Building the Kantorovich potential of three electrons on 8 sites of a face-centred cubic lattice

A finite lattice model has three electrons, at most one per site. With coordinates in units of 1/√2, the sites are A (0,2,0), B (2,2,0), C (3,0,1), D (1,2,1), E (3,2,1), F (2,3,1), G (2,2,2), H (2,1,3). The softened Coulomb pair energy 200/√(r² + 1) is rounded to w = 141, 115, 100, 89, 82, 71 at squared distances r² = 1, 2, 3, 4, 5, 7. The mean occupations are ρ = A 0.1, B 0.2, C 0.35, D 0.25, E 0.35, F 0.35, G 0.55, H 0.85. A plan is a mixture of configurations (lists of occupied sites) with these means, and V is the least mean repulsion of any plan. No quantum state with these occupations has less.

The pair energies are
    B   C   D   E   F   G   H
A 115  71 141  82 100  89  71
B     100 141 141 141 115  82
C          89 115  82 100 100
D             115 141 141 100
E                 141 141 100
F                     141  89
G                         141

Given any potential u on the sites, call a configuration's repulsion minus its sum of u its net energy. If c is the lowest of the 56 net energies, averaging gives V ≥ c + Σ u_i ρ_i. Start from the Hartree potential Σ_{j≠i} w_ij ρ_j, rounded: u = A 256, B 313, C 258, D 326, E 317, F 305, G 321, H 227. The lowest are AEG, CDE, with c = 312 − 256 − 317 − 321 = −582, so V ≥ −582 + 847.2 = 265.2.

If every lowest configuration has at most k electrons in a set S, but ρ(S) > k, raising u on S by δ gains δ(ρ(S) − k), until a fuller configuration ties. Each step scans many sets for an S with a large gain. It lists the configurations that are lowest, then one that ties with them soonest and its present net energy.
1. S = GH has ρ = 1.4 but gets at most 1 from AEG, CDE. BGH has 2 there, at 338 − 313 − 321 − 227 = −523, so δ = 59. Now u = (256, 313, 258, 326, 317, 305, 380, 286), c = −641, V ≥ 288.8.
2. S = CEFH has ρ = 1.9 but gets 1 from AEG, BGH. CFG has 2 there, at 323 − 258 − 305 − 380 = −620, so δ = 21. Now u = (256, 313, 279, 326, 338, 326, 380, 307), c = −662, V ≥ 307.7.
3. S = CH has ρ = 1.2 but gets at most 1 from AEG, BGH, CFG. CFH has 2 there, at 271 − 279 − 326 − 307 = −641, so δ = 21. Now u = (256, 313, 300, 326, 338, 326, 380, 328), c = −683, V ≥ 311.9.
4. S = AEFGH has ρ = 2.2 but gets 2 from BGH, CFG, CFH. AEH has 3 there, at 253 − 256 − 338 − 328 = −669, so δ = 14. Now u = (270, 313, 300, 326, 352, 340, 394, 342), c = −711, V ≥ 314.7.
5. S = CDEGH has ρ = 2.35 but gets 2 from AEH, BGH, CFG, CFH. EGH has 3 there, at 382 − 352 − 394 − 342 = −706, so δ = 5. Now u = (270, 313, 305, 331, 357, 340, 399, 347), c = −721, V ≥ 316.45.
6. S = ACDGH has ρ = 2.1 but gets 2 from AEH, BGH, CFG, CFH, EGH. AGH has 3 there, at 301 − 270 − 399 − 347 = −715, so δ = 6. Now u = (276, 313, 311, 337, 357, 340, 405, 353), c = −733, V ≥ 317.05.
7. S = D has ρ = 0.25 but gets none from AEH, AGH, BGH, CFG, CFH, EGH. DEH has 1 there, at 315 − 337 − 357 − 353 = −732, so δ = 1. Now u = (276, 313, 311, 338, 357, 340, 405, 353), c = −733, V ≥ 317.3.

The lowest configurations can now be mixed into ρ, and such a plan attains the bound:
probability | configuration | repulsion | sum of u
0.25 | DEH | 115 + 100 + 100 = 315 | 1048
0.2 | BGH | 115 + 82 + 141 = 338 | 1071
0.2 | CFH | 82 + 100 + 89 = 271 | 1004
0.15 | CFG | 82 + 100 + 141 = 323 | 1056
0.1 | AGH | 89 + 71 + 141 = 301 | 1034
0.1 | EGH | 141 + 100 + 141 = 382 | 1115
Hence V = 0.25·315 + 0.2·338 + 0.2·271 + 0.15·323 + 0.1·301 + 0.1·382 = 317.3, which is 106.35 below the mean field, Σ_{i<j} w_ij ρ_i ρ_j = 423.65. Relative to that 106.35, the gap was 49% initially, 9.0% after step 2, 2.4% after step 4 and 0.24% after step 6.

Since c doesn't depend on ρ, the same u is a tangent bound for every other density:
charge moved | tangent bound | exact | an optimal plan
0.05 from B to H | 317.3 + 0.05·40 = 319.3 | 319.85 | 0.25 DEH + 0.2 CFH + 0.15 BGH + 0.1 AGH + 0.1 CFG + 0.1 EGH + 0.05 CGH + 0.05 FGH
0.1 from B to G | 317.3 + 0.1·92 = 326.5 | 327.6 | 0.25 DEH + 0.15 CFG + 0.1 AGH + 0.1 BGH + 0.1 CFH + 0.1 CGH + 0.1 EGH + 0.1 FGH
0.4 from G to C | 317.3 − 0.4·94 = 279.7 | 289.15 | 0.35 CFH + 0.25 DEH + 0.15 BCH + 0.1 ACG + 0.1 CEH + 0.05 BCG
0.6 from H to B | 317.3 − 0.6·40 = 293.3 | 338.25 | 0.25 BCG + 0.25 BFH + 0.15 BEG + 0.1 AEG + 0.1 BDE + 0.1 CDF + 0.05 BDG